⁵⁶Ni in the f7/2–p3/2 shell model with a surface delta force

⁵⁶Ni is modelled as eight protons and eight neutrons outside an inert ⁴⁰Ca core, in the finite basis of the orbits 0f7/2 and 1p3/2 at ε = 0 and 2.1 MeV. They interact only through the surface delta force −4πA δ(Ω₁₂), with all radial integrals set to 1 and A = 0.7 MeV for pairs of isospin 0 and 0.5 MeV for isospin 1. Bound the ground-state energy E, the lowest of 19,955 levels.

After allowing for any numerical error, bounds are rounded outwards (lower ones down, upper ones up). Gaps come from the printed numbers, and each set of other percentages is rounded to sum to 100%, counting any unlisted rest.

Diagonal elements of the interaction V, in MeV:
f7/2–f7/2, J = 0…7: −2.00, −1.47, −0.48, −0.69, −0.23, −0.66, −0.12, −1.14
f7/2–p3/2, J = 2…5: −0.96, −1.07, −0.09, −1.87 (T = 0) and −1.03, 0, −0.32, 0 (T = 1)
p3/2–p3/2, J = 0…3: −1.00, −0.84, −0.20, −0.84
Between J = 0 pairs in f7/2, p3/2, V ≈ [−2.00, −1.41; −1.41, −1.00].

Average over all determinants of protons (f7/2)⁸, neutrons (f7/2)⁸. Pair counts times means of the unrounded V, isospin 0 then 1, are 36·(−0.9333) + 84·(−0.2857) for f7/2–f7/2. With Σε = 0, this centroid gives E ≤ −57.59.

H is the sum over 120 pairs of V + (ε₁ + ε₂)/15, whose lowest eigenvalues, with their (J, T), are at least −2.913 (0, 1), −2.418 (3, 0), −2.413 (5, 0), −2.199 (1, 0) and −1.592 (2, 1). So E ≥ 120·(−2.913) ≥ −349.56. By Yang's bound one pair state holds at most 16·10/(2·24) = 10/3 pairs, so filling the multiplets gives E ≥ 10·(−2.913) + (70/3)·(−2.418) + (110/3)·(−2.413) + 10·(−2.199) + 40·(−1.592) ≥ −259.70.

Minimizing ⟨H⟩ over two-body density matrices that obey necessary conditions gives a lower bound. Coupled to good angular momentum, the matrix has 30 entries. D, Q and G require ⟨O†O⟩ ≥ 0 for O = aa, a†a† and a†a, and T1 and T2 require ⟨O†O + OO†⟩ ≥ 0 for a†a†a† and a†a†a, in blocks labelled by the rank and isospin of O. Where a row's optimum clearly violates a block not yet imposed, one is named.
conditions | blocks, largest size | E ≥ | gap | violated eigenvalue | time
D | 12, 3 | −349.48 | 3937% | G(1, 0): −9.9 | 30 ms
DQ | 24, 3 | −116.80 | 719% | G(1, 0): −2.6 | 60 ms
DG | 28, 4 | −72.46 | 106% | Q(4, 1): −0.17 | 80 ms
DQG | 40, 4 | −70.89 | 84% | T2(1/2, 1/2): −0.18 | 90 ms
+T1 | 58, 12 | −70.89 | 84% | T2(1/2, 1/2): −0.18 | 0.2 s
+T2 | 79, 34 | −66.34 | 21% | – | 0.4 s
From above, Hartree–Fock (0.1 s) gives −62.19 and diagonalization (19,955 states, 3 s) gives −64.82. So −66.34 ≤ E ≤ −64.82 MeV, with the lower bound from the +T2 row, whose own certificate isn't printed. Gaps to that upper bound are shares of 7.23 MeV, the trial state's gain below the centroid.

In the trial state, the DQG certificate's squares make up its gap of 6.07 MeV (G 81%, Q 19%). Of its 16 G blocks, these matter most. Listed, from unrounded values, are the lowest eigenvalue at the DQ optimum, the MeV lost if the block is dropped, its squares' value in the trial state, and the main transitions in its leading square.
block | eigenvalue | loss | value | transitions
(0, 1) | 0.95 | 5.8 | 0.03 | 74% f7/2→f7/2, 26% p3/2→p3/2
(1, 0) | −2.58 | 3.2 | 0.11 | 96% f7/2→f7/2
(2, 1) | −0.46 | 1.5 | 1.18 | 49% p3/2→f7/2, 29% f7/2→f7/2, 17% p3/2→p3/2
(3, 1) | −0.57 | 1.4 | 1.44 | 36% p3/2→p3/2, 33% f7/2→f7/2, 22% p3/2→f7/2
(3, 0) | −2.58 | 1.2 | 0.77 | 36% p3/2→f7/2, 28% f7/2→f7/2, 21% p3/2→p3/2
(5, 0) | −2.09 | 0.67 | 0.67 | 52% p3/2→f7/2, 28% f7/2→p3/2, 20% f7/2→f7/2
(2, 0) | −2.09 | 0.11 | 0.20 | 60% p3/2→f7/2, 39% f7/2→p3/2
(5, 1) | −0.46 | 0.020 | 0.40 | 49% p3/2→f7/2, 29% f7/2→f7/2, 22% f7/2→p3/2

The orbits' occupations (uncertified), and the number of pairs in the fullest J = 0 isotriplet, with I the total spin:
optimum | f7/2 | p3/2 | pairs | ⟨I²⟩
DQ | 11.44 | 4.56 | 28.92 | −508.3
DQG | 11.66 | 4.34 | 4.38 | 0.0
+T1 | 11.66 | 4.34 | 4.38 | 0.0
+T2 | 12.89 | 3.11 | 3.12 | 2.0
Hartree–Fock | 12.43 | 3.57 | 2.14 | 21.6
diagonalization | 12.67 | 3.33 | 2.94 | 0

With ⟨H⟩ ≤ −64.82 added, the last rung proves that the lowest state has, on average, 11.21 to 14.31 nucleons in f7/2 and 1.69 to 4.79 in p3/2. So f7/2 holds at least 1.69 fewer than the 16 of simple filling.